Relaxation rate of a birth–death process with stimulated and spontaneous emission

A count n = 0, 1, 2, … rises by one at rate b(n) = 0.5n²/(n² + 25) + (n + 1) (cooperative self-activation + stimulated and spontaneous emission) and falls by one at rate d(n) = 0.25n(n + 3) (recombination with an excess partner). Bound the generator's gap Δ, with no cut-off on n.

Bounds are rounded outwards (lower ones down, upper ones up), and the constant B in Hardy's inequality is rounded up. Percentages come from the printed bounds.

For any observable f, the differences f(n+1) − f(n) decay under a tridiagonal matrix whose row n is −d(n), a(n) = b(n) + d(n+1), −b(n+1). Constants drop out, so its lowest level is Δ. A positive trial vector with successive ratios v(n) gives Chen's Barta-type bound Δ ≥ inf κ(n), κ = a(n) − d(n)/v(n−1) − b(n+1)v(n).
With v = 1, κ = (n⁵ + 2n⁴ + 51n³ + 50n² + 600n − 25)/[2(n² + 25)(n² + 2n + 26)], and runs −1/52, 0.450, 0.937, 1.44, 1.95, 2.45, …. Its least value is at n = 0, and gives no bound.

From π(n+1)/π(n) = b(n)/d(n+1), the equilibrium π runs 0.251, 0.251, 0.203, 0.138, 0.082, 0.042, 0.020, 0.0082, 0.0031, …, with median 1. Hardy's inequality gives Δ ≥ 1/(4B), where B is the largest product of a tail's probability and the resistance Σ1/(πb) between it and the median. From the unrounded π, the largest on each side are 1/b(0) = 1 for n = 0 and 0.295 × 3.58 for n ≥ 3. So Δ ≥ 1/(4 × 1.06) ≥ 0.235.

To force κ ≥ x, take p(n) = b(n+1)v(n) from the pivots p(n) = a(n) − x − b(n)d(n)/p(n−1):
n | b | d | a | p at x = 0.82, rounded down | at 0.83, up
0 | 1 | 0 | 2 | 1.18 | 1.17
1 | 105/52 | 1 | 235/52 | 1.988 | 1.964
2 | 89/29 | 2.5 | 439/58 | 2.889 | 2.833
3 | 281/68 | 4.5 | 757/68 | 3.875 | 3.739
4 | 213/41 | 7 | 623/41 | 4.99 | 4.64
5 | 6.25 | 10 | 19.75 | 6.404 | 5.451
6 | 445/61 | 13.5 | 3025/122 | 8.596 | 5.899
7 | 1233/148 | 17.5 | 4489/148 | – | 4.787
8 | 833/89 | 22 | 3236/89 | – | −7.484
As p(6) ≥ b(7), continue with v = 1. Then κ(7 + j) − 0.82 ≥ (25j⁵ + 884j⁴ + 13695j³ + 112608j² + 489020j + 873149)/[50(j² + 16j + 89)(j² + 14j + 74)] ≥ 0, so Δ ≥ 0.82. The pivot −7.484 shows that a finite block has a level at or below 0.83, so Δ ≤ 0.83.

The same two tests, with x optimized:
pivots kept | tail v | Δ ≥ | Δ ≤ | width over the best upper bound | seconds
2 | 1 | 0.277 | 1.37 | 132% | 0.2
4 | 1 | 0.686 | 0.964 | 34% | 0.2
6 | 1 | 0.808 | 0.857 | 5.9% | 0.2
8 | 1 | 0.8256 | 0.8320 | 0.77% | 0.2
10 | 1 | 0.82733 | 0.82795 | 0.075% | 0.2
12 | 1 | 0.827462 | 0.827507 | 0.0054% | 0.2
14 | 1 | 0.827470 | 0.827473 | <0.001% | 0.2

So 0.827470 ≤ Δ ≤ 0.827473, a width of under 0.001% of the upper bound. Hardy reaches 28% of that bound. The test function n has ⟨b⟩/Var n ≈ 2.90/2.79, about 1.26 times that bound (uncertified).